Ground state of 17 particles with the Coulomb repulsion 1/r on a ring torus

17 identical classical particles lie on the torus (ρ − 1.25)² + z² = 1 (ρ is the distance from the z axis). Each of the 136 pairs adds v = 1/r, with r the straight-line distance. Enclose the lowest energy E₀ over all configurations.

Bounds are rounded outwards (lower ones down, upper ones up). Gaps come from the printed bounds.

The tangent in r² at r = 3.28 gives v ≥ 0.45731 − 0.01417r² (rounded outwards). All points lie in a ball of squared radius 5.0625, so Σ_pairs r² ≤ 1463.0625, and E₀ ≥ 41.4. A regular 17-gon at ρ = 2.25 has the distances 0.827, 1.626, 2.369, 3.032, 3.591, 4.028, 4.328, 4.481. Unrounded, they give v = 1.209, 0.6152, 0.4221, 0.3299, 0.2785, 0.2482, 0.2310, 0.2232, so E₀ ≤ 60.48.

The best of 600 numerical descents (point group C2), with its particles grouped by place on the meridian, and with distances and energies from the unrounded positions:
particles | ρ | z | azimuths φ (°) | nearest r | Σv within
17 | 1.76 to 2.25 | −0.86 to 0.86 | 0 28 57 62 92 116 130 156 177 196 221 240 261 287 301 325 355 | 1.39 to 1.45 | 54.205
The total, verified and rounded up, gives E₀ ≤ 54.205.

Let K(x, x′) = Σ_m K_m(s, s′) cos m(φ − φ′), s being the place on the meridian. If each K_m is a positive semidefinite form in a few functions of s, then Σ_ij K, with i = j included, is a sum of squares. Subtracting it and sharing the one-body terms among the pairs gives E₀ ≥ 136 min [v − 2K(x, x′) + W(x) + W(x′)] with W = −K(x, x)/16. With functions adapted to the trial configuration above, a semidefinite program picks K at sampled positions, and the minimum is then bounded rigorously on small cells that cover all positions. Its dual, the relaxed optimum, is a pair distribution that no configuration need have. The table gives its (uncertified) particle count and mean z. Gaps are relative to 17a|v′(a)| = 11.9, with a = 1.43 the median nearest distance.
functions for m = 0, 1, … | relaxed optimum | lower bound | gap | seconds
4 2 1 | 17 at 0.01 | 47.57 | 56% | 7.3
6 3 2 1 1 | 17 at ≈0 | 52.64 | 13% | 7.1
8 5 4 3 2 2 1 | 17 at ≈0 | 54.019 | 1.6% | 9.0
10 8 7 5 4 4 3 2 2 1 | 17 at ≈0 | 54.172 | 0.28% | 11
13 11 11 9 7 6 6 5 4 3 3 2 1 1 | 17 at ≈0 | 54.185 | 0.17% | 19

Of the best kernel's gap of 0.020 (with shares from unrounded values), 21% is the trial's Σ_ij K, led by m = 3 (10%), m = 2 (5%) and m = 5 (3%). Passing from sampled positions to whole cells loses 47%, and the rest is pairs above the minimum.

In all, 54.185 ≤ E₀ ≤ 54.205, a gap of 0.17% against the tangent's 108%.